Umbrella motion of bromodichloroborane

Let x measure the pyramidal distortion at B in bromodichloroborane (SMILES ClB(Cl)Br), as mass-weighted distance from planarity along a relaxed path, in units of 1.4 √u Å. In cm⁻¹, on the whole line,

H = −8.6 d²/dx² + V, V = 5582x² − 457x⁴ + 75x⁶.

V was fitted to MP2/def2-TZVPP energies for |x| ≤ 1.4 (rms error 0.6 cm⁻¹); the rounded numbers define H. Bound the lowest even and odd levels, E₀ and E₁, and their difference δ. All claims are about this model, not about experiment.

Bounds, including derived ones and any figure marked "at most", are rounded outwards (lower ones down, upper ones up). Widths, ratios and the percentage come from the printed numbers.

V has a single minimum, at x = 0, with harmonic quantum 438.2. A tangent to V as a function of x² is an oscillator that lies under it:

V ≈ −0.05 + 4885.85x² + (0.005 + 75x²)(x² − 3.0467)².

Dropping the last term gives E₀ ≥ 204.9, from −0.05 + √(8.6·4885.85). That falls short of the best upper bound below by 6.3% of the zero-point energy, 218.6. The tangent at x² = 3.047 gives E₁ ≥ 614.4, from −0.46 + 3√(8.6·4885.99).

Bazley and Fox keep part of what was dropped: R² ≥ RPR for any projector P. For that take

V = −2288 + 5526x² + (143 + 75x²)(x² − 4)².

Its oscillator has states |n⟩ at −2288 + 217.999(2n + 1), and R = x² − 4 has ⟨n|R|n⟩ = 0.01972(2n + 1) − 4 and ⟨n + 2|R|n⟩ = 0.01972√((n + 1)(n + 2)). The rest of V is 143R² + 75(xR)². With P on the first N states of a given parity (in the last square, on x times those), only finitely many levels move. For N = 1, R|0⟩ = −3.98|0⟩ + 0.0279|2⟩ and xR|1⟩ = −0.5535|0⟩ − 0.771|2⟩ + 0.01357|4⟩, so the even block is

[218.5, 16.1, −0.6; 16.1, −1153.3, −0.8; −0.6, −0.8, −326.0],

with lowest eigenvalue at least −1154; the first unmoved even level is 546.0. The smaller of the two bounds E₀, and is still below the tangent bound. Upper ends in the table are Ritz values in the same N + 2 states.

N | E₀ | E₁ | δ | width/final δ | time
1 | [−1154, 219] | [−720, 655] | [−939, 1809] | 6.3 | 7 ms
2 | [−243, 219] | [190, 655] | [−29, 898] | 2.1 | 9 ms
3 | [218.5784841, 218.5784879] | [654.699818, 654.699840] | [436.12133, 436.12136] | 6.9×10⁻⁸ | 9 ms
4 | [218.578487890, 218.578487896] | [654.699839678, 654.699839717] | [436.12135, 436.12136] | 2.3×10⁻⁸ | 9 ms

The two brackets separate at N = 3. At N = 2 the lower bound on E₀ is off by at most 470 and the upper one by at most 0.43. The last row also gives E₂ in [1088.7714, 1088.7716] and E₃ in [1520.8379, 1520.8381]. So the fundamental of bromodichloroborane is 0.9953 times the harmonic one, and the next spacing, in [434.07156, 434.07177], is provably smaller than δ.

With the same V and other masses, and R chosen afresh for each:

change | kinetic coefficient | N | E₀ | δ | lower end/436.12135
half the mass | 17.2 | 4 | [308.815, 308.816] | [615.57, 615.58] | 1.41
a quarter of the mass | 34.4 | 4 | [436.135, 436.136] | [868.21, 868.22] | 1.99

Gaps and ratios use the printed bounds unless stated. Intermediate decimals and uncertified values are each rounded from full precision. The final bounds are the row N = 4, and the worked block is the row N = 1.